Effective mass along ∇x from the ground state's density, in a square lattice with plane group p4gm

In the infinite continuum, H = −∇² + (∇²√ρ)/√ρ has ground state √ρ, where

ρ = 1 + 0.25 C₁ + 0.5 C₂
C₁ = cos x cos y
C₂ = sin 2x sin y − sin x sin 2y

For small k along ∇x the lowest band is φ|k|². Bound φ = m/m*, which is also a mean-field condensate's superfluid fraction at this density.

Bounds are rounded outwards (lower ones down, upper ones up). Percentages come from the printed numbers.

For periodic u, the state √ρ exp(iκ(x + u)) has energy κ²J, where J = ⟨ρ|∇(x + u)|²⟩ is a mean over the cell. The best u is exact to order κ², so φ = min J. Subdividing the cell proves 0.14 ≤ ρ ≤ 1.7, so φ ≥ 0.14. By Cauchy–Schwarz, any conserved current also gives a lower bound. A uniform one gives φ ≥ 1/⟨1/ρ⟩ ≥ 0.76, and straight streamlines (Leggett) the mean of each line's harmonic mean, φ ≥ 0.78. At fixed x, ρ averages to 1, so no u(x) improves on φ ≤ 1.

Any u has a residual r = ∇·ρ∇(x + u), and correcting it would lower J by exactly ⟨r (−∇·ρ∇)⁻¹ r⟩. Replacing ρ there by its extremes puts the minimum between J − R/0.14 and J − R/1.7, where R = ⟨r (−∇²)⁻¹ r⟩. These 15 waves are needed, with −∇²f = tf:

wave | t | mean square
f₁ = sin x cos y | 2 | 1/4
f₂ = cos 2x sin y | 5 | 1/4
f₃ = cos x sin 2y | 5 | 1/4
f₄ = sin y | 1 | 1/2
f₅ = sin 2x | 4 | 1/2
f₆ = sin 2x cos 2y | 8 | 1/4
f₇ = sin 3y | 9 | 1/2
f₈ = sin 3x cos y | 10 | 1/4
f₉ = sin x cos 3y | 10 | 1/4
f₁₀ = cos 3x sin 2y | 13 | 1/4
f₁₁ = cos 2x sin 3y | 13 | 1/4
f₁₂ = sin 4x | 16 | 1/2
f₁₃ = sin 3x cos 3y | 18 | 1/4
f₁₄ = sin 4x cos 2y | 20 | 1/4
f₁₅ = sin 2x cos 4y | 20 | 1/4

∇x·∇C₁ = −f₁ and ∇x·∇C₂ = 2 f₂ − f₃. So u = 0 has r = −0.25 f₁ + f₂ − 0.5 f₃ and R = 0.25²×(1/4)/2 + 1²×(1/4)/5 + 0.5²×(1/4)/5 ≈ 0.07031, giving 0.497 ≤ φ ≤ 0.959, which gains nothing from below. Next vary u in f₁, f₂ and f₃.

−∇·(C₁∇f₁) = (1/2) f₅ + f₆
−∇·(C₂∇f₁) = (1/4) f₂ + (1/4) f₃ + (1/4) f₄ − (3/4) f₇ − (5/4) f₁₀ + (5/4) f₁₁
−∇·(C₁∇f₂) = f₃ + 2 f₁₀
−∇·(C₂∇f₂) = (1/4) f₁ − (5/4) f₈ − (5/4) f₉ + 2 f₁₂ + (9/4) f₁₃ − (5/2) f₁₄
−∇·(C₁∇f₃) = f₂ + (1/2) f₄ + (3/2) f₇ + 2 f₁₁
−∇·(C₂∇f₃) = (1/4) f₁ − (1/2) f₅ + (5/4) f₈ − (5/4) f₉ − (9/4) f₁₃ + (5/2) f₁₅

With coefficients c₁, c₂ and c₃, J = 1 + 0.125 c₁ − 0.5 c₂ + 0.25 c₃ + 0.5 c₁² + 0.0625 c₁c₂ + 0.0625 c₁c₃ + 1.25 c₂² + 0.125 c₂c₃ + 1.25 c₃². Near its minimum, u = −0.13 f₁ + 0.21 f₂ − 0.11 f₃ has J ≈ 0.9263 and
r = −0.0025 f₁ − 0.00625 f₂ + 0.01375 f₃ + 0.03 f₄ − 0.01125 f₅ + 0.0325 f₆ − 0.0075 f₇ + 0.2 f₈ + 0.0625 f₉ − 0.18625 f₁₀ + 0.13625 f₁₁ − 0.21 f₁₂ − 0.36 f₁₃ + 0.2625 f₁₄ + 0.1375 f₁₅.
Then R ≈ 0.00691 (its largest parts being 26% from f₁₃, 20% from f₁₂ and 14% from f₈), so 0.876 ≤ φ ≤ 0.923. The best u has the symmetry of ∇x·∇ρ, and all such waves up to a cutoff give:

symmetrized waves in u | J ≤ | φ ≥ | φ ≤ | width/(1 − φ) | time
5 with t ≤ 5 | 0.926 | 0.880 | 0.923 | 51% | 1 ms
11 with t ≤ 13 | 0.924 | 0.888 | 0.921 | 39% | 1 ms
25 with t ≤ 32 | 0.9171 | 0.9129 | 0.9168 | 4.7% | 4 ms
56 with t ≤ 72 | 0.91621 | 0.91592 | 0.91619 | 0.32% | 1 ms
124 with t ≤ 157 | 0.916135 | 0.916119 | 0.916133 | 0.017% | 4 ms
273 with t ≤ 346 | 0.91613012 | 0.91612997 | 0.91613011 | 0.00017% | 16 ms

So 1.09154801 ≤ m*/m ≤ 1.09154818. Second order in ρ − 1 gives 1 − 0.07031, which is provably too high, by about 16% of 1 − φ.

Changing the modulation gives:

ρ | second order | certified φ
1 + 0.125 C₁ + 0.25 C₂ | 0.9824 | [0.9815, 0.9816]
1 − 0.125 C₁ − 0.25 C₂ | 0.9824 | [0.9824, 0.9825]
1 + 0.5 C₂ | 0.9375 | [0.9311, 0.9312]
1 + 0.25 C₁ | 0.9922 | [0.9921, 0.9922]